Bounds on the spin states of ions of spin 1/2 and 3/2 joined by a ligand at 90°

The cluster has six orbitals and eight electrons, with model parameters in eV:
- ion A: orbital d₁ at ε = 1; U = 3
- ligand L: orbitals x and y at ε = −6; U = 3, J = 0.6
- ion B: orbitals d₁, d₂ and d₃ at ε = −3; U = 3, J = 0.5
Each atom has Σ εᵢnᵢ + U Σ nᵢ↑nᵢ↓, plus Kanamori's (U − 5J/2)nᵢnⱼ − 2J Sᵢ·Sⱼ + J(c†ᵢ↑c†ᵢ↓cⱼ↓cⱼ↑ + h.c.) for each pair of its orbitals. The hopping −t Σσ (c†ᵢσ cⱼσ + h.c.) has t = 1.06 for A(d₁)–L(x), A(d₁)–L(y) and B(d₁)–L(y); t = −1.06 for B(d₁)–L(x); t = 0.1 for A(d₁)–B(d₁).

E(S) is this finite model's lowest energy with total spin S, measured from −15.5 eV, the rounded minimum without hopping. Which spin is lowest, and how much of the Hilbert space does a proof need?

Bounds are rounded outwards (lower ones down, upper ones up, after a tiny safety margin that can shift even round values). Unless stated otherwise, differences and percentages come from the printed numbers.

Write n(s) for an atom with n electrons and spin s. The atomic multiplets used below are
- A: 0(0) at 0; 1(1/2) at 1; 2(0) at 5
- L: 2(1) at −10.8; 2(0) at −9.6 and −8.4; 3(1/2) at −12; 4(0) at −12
- B: 2(1) at −4.5; 3(3/2) at −4.5; 3(1/2) at −3; 4(1) at −0.5; 4(0) at 0.5

Sort the states of spin S into classes by the multiplet on each atom. If a state's parts have lengths xₖ, then ⟨H⟩ ≥ Σ fₖxₖ² − 2Σ τₖₗxₖxₗ, where fₖ is class k's atomic energy and τₖₗ, for l < k, is the norm of the hopping between two classes. So this comparison matrix's lowest eigenvalue bounds E(S) from below. H also conserves the parity of the electron count in each of {A(d₁), L(x), L(y), B(d₁)}, B(d₂) and B(d₃), so each parity sector can have its own matrix, and E(S) is at least the least of their bounds. Numerically a lowest state lies in (even, odd, odd) for S = 1 and 2. There the matrix has 12 classes for S = 1 and four classes for S = 2.

class | A L B | f | τ to earlier rows, S = 1 | τ to earlier rows, S = 2 | x² at the bound, S = 1 | true weight
1 | 1(1/2) 4(0) 3(3/2) | 0 | – | – | 0.486 | 0.815
2 | 1(1/2) 4(0) 3(1/2) | 1.5 | – | no such state | 0.109 | <10⁻⁵
3 | 0(0) 4(0) 4(1) | 3 | 0.115 to 1, 0.0817 to 2 | no such state | 0.051 | 0.001
4 | 1(1/2) 3(1/2) 4(1) | 4 | 1.50 to 1, 1.50 to 2, 2.12 to 3 | 1.50 to 1 | 0.194 | 0.088
5 | 2(0) 3(1/2) 3(3/2) | 4 | 1.50 to 1, 0.100 to 4 | 1.50 to 1, 0.100 to 4 | 0.085 | 0.088
6 | 2(0) 4(0) 2(1) | 4 | 0.115 to 1, 0.0817 to 2, 1.73 to 5 | no such state | 0.020 | 0.0008
7 | 1(1/2) 3(1/2) 4(0) | 5 | 1.50 to 2 | no such state | 0.007 | <10⁻⁵
8 | 2(0) 3(1/2) 3(1/2) | 5.5 | 1.50 to 2, 0.100 to 4, 1.22 to 6, 0.100 to 7 | no such state | 0.021 | 0.0001
9 | 2(0) 2(1) 4(1) | 9.2 | 1.50 to 4, 0.865 to 5, 1.22 to 8 | 1.50 to 4, 1.50 to 5 | 0.010 | 0.003
10 | 2(0) 2(1) 4(0) | 10.2 | 1.50 to 7, 1.50 to 8 | no such state | 0.0008 | <10⁻⁵
11 | 2(0) 2(0) 4(1) | 10.4 | 1.50 to 4, 1.22 to 5, 0.865 to 8 | no such state | 0.009 | 0.004
12 | 2(0) 2(0) 4(1) | 11.6 | 1.50 to 4, 1.22 to 5, 0.865 to 8 | no such state | 0.007 | 0.00002

With their entries unrounded, the matrices' lowest eigenvalues are at least −1.6345 and −1.0064. Next, keep all states below a cut in f. Alone they give an upper bound. Keeping their coupling to the rest, whose own block is replaced by floors from its comparison matrix, gives a lower bound. For S = 1 the cuts keep 1, 9, 49, 66 and 96 of 105 states. The last row is a verified diagonalization, and the others took 0.2 s in all.

method | E(1) | E(2)
classes by charge alone | ≥ −1.9218 | ≥ −1.0252
classes by multiplet | ≥ −2.0722 | ≥ −1.0252
classes by multiplet and parity | ≥ −1.6345 | ≥ −1.0064
cut at 1 eV | [−1.635, 0.001] | [−1.007, 0.001]
cut at 3 eV | [−1.635, 0.001] | [−1.007, 0.001]
cut at 6 eV | [−0.9909, −0.9224] | [−0.9888, −0.9148]
cut at 10 eV | [−0.9909, −0.9478] | [−0.9888, −0.9887]
cut at 16 eV | [−0.9909, −0.9908] | [−0.9888, −0.9887]
all states | [−0.99083, −0.99082] | [−0.98874, −0.98873]

For S = 1 the multiplet bound in the sector shown misses the last row's upper end by 0.64368 eV, or 65% of |E(1)|, which measures the gain from hopping. Making the true state's couplings between classes all negative accounts for <0.1% of the unrounded slack; that part is interference around loops of classes. Finer classes needn't help: for S = 1, splitting the charge classes by multiplet lowers the bound. The ground state is a triplet, as the same diagonalization puts the spins not shown at or above 0.018 eV, and the quintet is 2.08 to 2.10 meV higher. Given its upper bound, the rows down to the cut at 6 eV already exclude the other spin shown.

With every hopping scaled, the bound by multiplet and parity and a numerical eigenvector give these brackets.

factor | E(1) | E(2) | width/|E(1)|
0.25 | [−0.0748, −0.0699] | [−0.06997, −0.06954] | 7.0%
0.5 | [−0.333, −0.272] | [−0.2738, −0.2706] | 22%
1.5 | [−3.676, −1.990] | [−2.031, −1.989] | 85%
2 | [−6.025, −3.318] | [−3.224, −3.156] | 82%